Ground-space overlaps and the gap of an AKLT chain with biaxial anisotropy

On an infinite chain with the Cartesian spin-1 states |x⟩, |y⟩, |z⟩, Ω has amplitudes ⋯A(s₁)A(s₂)⋯, where
A(x) = [[0,2], [2,0]]
A(y) = [[0,3], [−3,0]]
A(z) = [[5,0], [0,−5]]
In H = Σhᵢ, each h projects 2 adjacent sites on the kernel of their density matrix in Ω. Bound the bulk gap Δ.

All bounds are rounded outwards (lower ones down, upper ones up). Percentages come from the printed bounds.

The entries of A(s₁)A(s₂) give the 2-site states that occur in Ω:
(1,1): 4|xx⟩ − 6|xy⟩ + 6|yx⟩ − 9|yy⟩ + 25|zz⟩
(1,2): −10|xz⟩ − 15|yz⟩ + 10|zx⟩ + 15|zy⟩
(2,1): 10|xz⟩ − 15|yz⟩ − 10|zx⟩ + 15|zy⟩
(2,2): 4|xx⟩ + 6|xy⟩ − 6|yx⟩ − 9|yy⟩ + 25|zz⟩
They span 4 of 9 dimensions. Products of length 2 span all 2×2 matrices and 3 sites have exactly 4 zero-energy states. So on any longer stretch those differ only by their end indices, and Ω is the infinite chain's only one.

Lower bounds. Let εₘ be the least nonzero level of m consecutive terms with open ends. Terms more than 1 apart commute, so their products are ≥ 0, and ‖h‖ ≤ 1. Squaring the block and adding its translates, as Knabe did, then gives Δ ≥ (mεₘ − 1)/(m − 1), which no length below makes positive. Gosset and Mozgunov's weights j(m + 1 − j) on the terms give (28/27)(ε₆ − 3/28) at m = 6. A semidefinite program also finds a γ for which H² − γH splits into positive m-term pieces and positive distant products, so Δ ≥ γ.
m | largest matrix | εₘ ≥ | Gosset–Mozgunov | unknowns in the program | γ | seconds
2 | 7 | 1/2 | none | 6 | none | 0.02
3 | 21 | 0.3038 | 0.00527 | 78 | 0.0164 | 0.07
4 | 61 | 0.2085 | 0.0101 | 780 | 0.0227 | 0.7
5 | 183 | 0.1551 | 0.0133 | 7260 | 0.0255 | 75
6 | 547 | 0.1221 | 0.0155 | – | not run | 1

The transfer map E(X) = ΣA(s)XA(s)ᵀ is [[25,13], [13,25]] on X₁₁,X₂₂ and [[−25,−5], [−5,−25]] on X₁₂,X₂₁. From (x + 30)(x + 20)(x − 12)(x − 38) = 0 its top eigenvalue is λ = 38, with left eigenvector L = diag(1, 1) and right R = diag(1, 1). The next in modulus is −30, so the correlation length is 4.23.

Inner products of n-site ground states are entries of Eⁿ, here block by block:
E²: [[794,650], [650,794]]; [[650,250], [250,650]]
E³: [[28300,26572], [26572,28300]]; [[−17500,−9500], [−9500,−17500]]
They fix δ = ‖G_XY G_YZ − G_XYZ‖, where G projects on the zero-energy states of adjacent stretches X, Y, Z. Following Fannes, Nachtergaele and Werner, cover the chain by blocks XY of m terms, s = |X| = |Z| sites apart. Each is at least εₘ(1 − G), and those projectors add up to an operator with gap at least 1 − 2δ. Averaging over the s placements gives Δ ≥ (s/m)εₘ(1 − 2δ):
2+1+2 sites: δ ≤ 0.643, no bound
2+2+2 sites: δ ≤ 0.454, Δ ≥ (2/3)·0.3038·0.092 ≥ 0.0186
3+2+3 sites: δ ≤ 0.523, no bound
3+3+3 sites: δ ≤ 0.397, Δ ≥ (3/5)·0.1551·0.206 ≥ 0.0191
4+3+4 sites: δ ≤ 0.434, Δ ≥ (4/6)·0.1221·0.132 ≥ 0.0107
Nachtergaele's martingale method instead sorts an excitation by the leftmost site Z at which it leaves the ground space. If YZ has n sites and m terms, X is infinite and δ√n < 1, then Δ ≥ εₘ(1 − δ√n)²/m:
∞+2+1 sites: δ ≤ 0.441, δ√3 ≤ 0.764, Δ ≥ 1/2·0.236²/2 ≥ 0.0139
∞+3+1 sites: δ ≤ 0.329, δ√4 ≤ 0.658, Δ ≥ 0.3038·0.342²/3 ≥ 0.0118
∞+4+1 sites: δ ≤ 0.251, δ√5 ≤ 0.562, Δ ≥ 0.2085·0.438²/4 ≥ 0.00999
∞+5+1 sites: δ ≤ 0.195, δ√6 ≤ 0.478, Δ ≥ 0.1551·0.522²/5 ≥ 0.00845
∞+6+1 sites: δ ≤ 0.152, δ√7 ≤ 0.403, Δ ≥ 0.1221·0.597²/6 ≥ 0.00725

One site has density matrix [[4,0,0], [0,9,0], [0,0,25]]/38. A single mode Σₓe^(ikx)(Oₓ − ⟨O⟩)Ω is orthogonal to Ω, so Δ is at most its energy f/S, where f and S are the Fourier sums over all x of ⟨O₀†HOₓ⟩ and of the connected Cₓ = ⟨O₀†Oₓ⟩. Cₓ and S come from unrounded values. Leaving out each O that repeats a bound:
O | ⟨O⟩ | C₀, C₁, C₂ | f | k | S | Δ ≤
|x⟩⟨x| | 2/19 | 34/361, 0, 0 | 0.1159 − 0.07251 cos k | 0 | 34/361 | 0.461
|x⟩⟨y| | 0 | 9/38, −9/361, −54/6859 | 67941/260642 − (19350/130321) cos k | 0 | 81/494 | 13/19
|x⟩⟨z| | 0 | 25/38, −25/361, 250/6859 | 0.724 + 0.142 cos k | π | 325/342 | 0.613
|y⟩⟨y| | 9/38 | 261/1444, 0, 0 | 0.280 − 0.0811 cos k | 0 | 261/1444 | 1.11
|y⟩⟨z| | 0 | 25/38, −225/1444, 0.123 | 0.779 + 0.0869 cos k | π | 325/152 | 0.324
|z⟩⟨x| | 0 | 2/19, −25/361, 250/6859 | 0.05462 − 0.03246 cos k | π | 68/171 | 0.219
|z⟩⟨y| | 0 | 9/38, −225/1444, 0.123 | 0.123 − 0.0107 cos k | π | 261/152 | 0.0779
|z⟩⟨z| | 25/38 | 325/1444, 0, 0 | 0.341 − 0.109 cos k | 0 | 325/1444 | 1.04
Optimizing a plane wave of one tensor that replaces the A's on 1, 2, 3, 4, 5 sites (8, 24, 72, 216, 648 parameters, 3 s) gives Δ ≤ 0.0273, 0.0272, 0.0272, 0.0272, 0.0272 at k = π.

So 0.0255 ≤ Δ ≤ 0.0272, a width of 6.3% of the upper bound. Overlapping blocks reach 70% of the upper bound, and the martingale method 51%.